Moment bounds for ions of spin 1/2 and 3/2 joined by a ligand at 120°

The cluster has six orbitals and eight electrons, with model parameters in eV:
- ion A: orbital d₁ at ε = −3; U = 8
- ligand L: orbitals x and y at ε = −6; U = 4, J = 1.2
- ion B: orbitals d₁, d₂ and d₃ at ε = −15; U = 8, J = 1
Each atom has Σ εᵢnᵢ + U Σ nᵢ↑nᵢ↓, plus Kanamori's (U − 5J/2)nᵢnⱼ − 2J Sᵢ·Sⱼ + J(c†ᵢ↑c†ᵢ↓cⱼ↓cⱼ↑ + h.c.) for each pair of its orbitals. The hopping −t Σσ (c†ᵢσ cⱼσ + h.c.) has t = 1.3 for A(d₁)–L(x); t = −1.3 for B(d₁)–L(x); t = 0.75 for A(d₁)–L(y) and B(d₁)–L(y).

E(S) is this finite model's lowest energy with total spin S, measured from −45 eV, the rounded minimum without hopping. Do high-degree operators on single atoms or bilinears between atoms give the better lower bound?

Bounds are rounded outwards (lower ones down, upper ones up). Gaps and percentages come from the printed numbers, and those marked ≤ are rounded up.

Writing n(s) for n electrons with spin s, the interacting atoms have these lowest energies at and near their fillings:
- A: 0(0) at 0; 1(1/2) at −3; 2(0) at 2
- L: 2(0) at −9.2; 2(1) at −11.6; 3(1/2) at −12; 4(0) at −12
- B: 2(0) at −23; 2(1) at −25; 3(1/2) at −27; 3(3/2) at −30; 4(0) at −23; 4(1) at −25

Without hopping, a lowest state has 1(1/2) on A, 4(0) on L and 3(3/2) on B, at −3 − 12 − 30. With it, numerical eigenvectors give E(0) ≤ 1.6362, E(1) ≤ −0.83773 and E(2) ≤ −0.81743. For certified lower bounds we minimize ⟨H⟩ over symmetric moments that make ⟨X†Y⟩ positive semidefinite for X and Y in one list for the whole cluster, in a state annihilated by Σnᵢ − 8, by the total Sᶻ − S and S⁺, and by operators that lead to an impossible sector. The list always has 1, c, c† and the bilinears within each atom.

One route adds the bilinears between atoms, which gives the D, Q and G conditions. The other makes each interacting atom's density matrix positive, and adds the spin-½ parts of its cubic operators c†cc and quintic ones c†c†ccc, with adjoints, in which just one orbital, a hopping one, appears an odd number of times. For example, with L's orbitals numbered in order, the commutator of c₁↑ with that atom's energy is −6c₁↑ + 4n₁↓c₁↑ + 0.4n₂↑c₁↑ + 1.6n₂↓c₁↑ − 1.2S⁻₂c₁↓ + 1.2c†₁↓c₂↓c₂↑. Spin dressing adds Sᶻc↑ + S⁻c↓, with an ion's spin and another atom's hopping electron.

constraints | moments for each S | seconds | E(1) ≥ | E(2) ≥ | gap/|E(1)|
atomic density matrices | 165, 165 | 0.5 | −1.133 | −0.8190 | 35%
those + cubic | 315, 315 | 1.1 | −0.8727 | −0.81744 | 4.2%
those + cubic + quintic | 827, 827 | 9.2 | −0.8684 | −0.81744 | 3.7%
DQG | 278, 278 | 0.6 | −0.83774 | −0.81744 | ≤0.01%
DQG + atomic density matrices | 323, 323 | 1.6 | −0.83774 | −0.81744 | ≤0.01%
both routes | 923, 923 | 12 | −0.83774 | −0.81744 | ≤0.01%
both + spin dressing | 1227, 1227 | 26 | −0.83774 | −0.81744 | ≤0.01%

For the triplet, which hopping takes down to −0.838 eV, DQG ends within 0.01 meV, while the atomic route leaves 30.67 meV. The trial states put the quintet 20.3 meV above the triplet, and the table proves at least 20.29 meV. These are some uncertified optimal moments for S = 1, each rounded on its own, where a hop is Σσ (c†c + h.c.).

mean of | first row | with cubic | DQG | last row | trial state, symmetrized
electrons in A(d₁) | 1.000 | 1.039 | 1.070 | 1.070 | 1.070
electrons in L(x) | 1.810 | 1.876 | 1.890 | 1.890 | 1.890
electrons in L(y) | 1.980 | 1.963 | 1.968 | 1.968 | 1.968
electrons in B(d₁) | 1.000 | 1.061 | 1.072 | 1.072 | 1.072
electrons in B(d₂) | 1.105 | 1.031 | 1.000 | 1.000 | 1.000
spin squared on A | 0.750 | 0.719 | 0.696 | 0.696 | 0.696
spin squared on B | 3.364 | 3.527 | 3.623 | 3.623 | 3.623
hop A(d₁)–L(x) | 0.775 | 0.520 | 0.470 | 0.470 | 0.470
hop A(d₁)–L(y) | 0.136 | 0.260 | 0.234 | 0.234 | 0.234
hop L(x)–B(d₁) | −0.764 | −0.495 | −0.469 | −0.469 | −0.469
hop L(y)–B(d₁) | 0.130 | 0.245 | 0.233 | 0.233 | 0.233
spin product of A and B | −1.012 | −1.097 | −1.130 | −1.130 | −1.130

Scaling every hopping changes the comparison as follows, leaving out S = 2 (within 1 meV throughout).

S | factor | E(S) ≤ | with cubic | gap | DQG | gap
1 | 0.25 | −0.056018 | −0.05620 | 0.32% | −0.056019 | ≤0.01%
1 | 0.5 | −0.22071 | −0.2234 | 1.2% | −0.22073 | ≤0.01%
1 | 2 | −2.90396 | −3.212 | 11% | −2.90399 | ≤0.01%
1 | 4 | −9.4525 | −9.996 | 5.7% | −9.4569 | 0.047%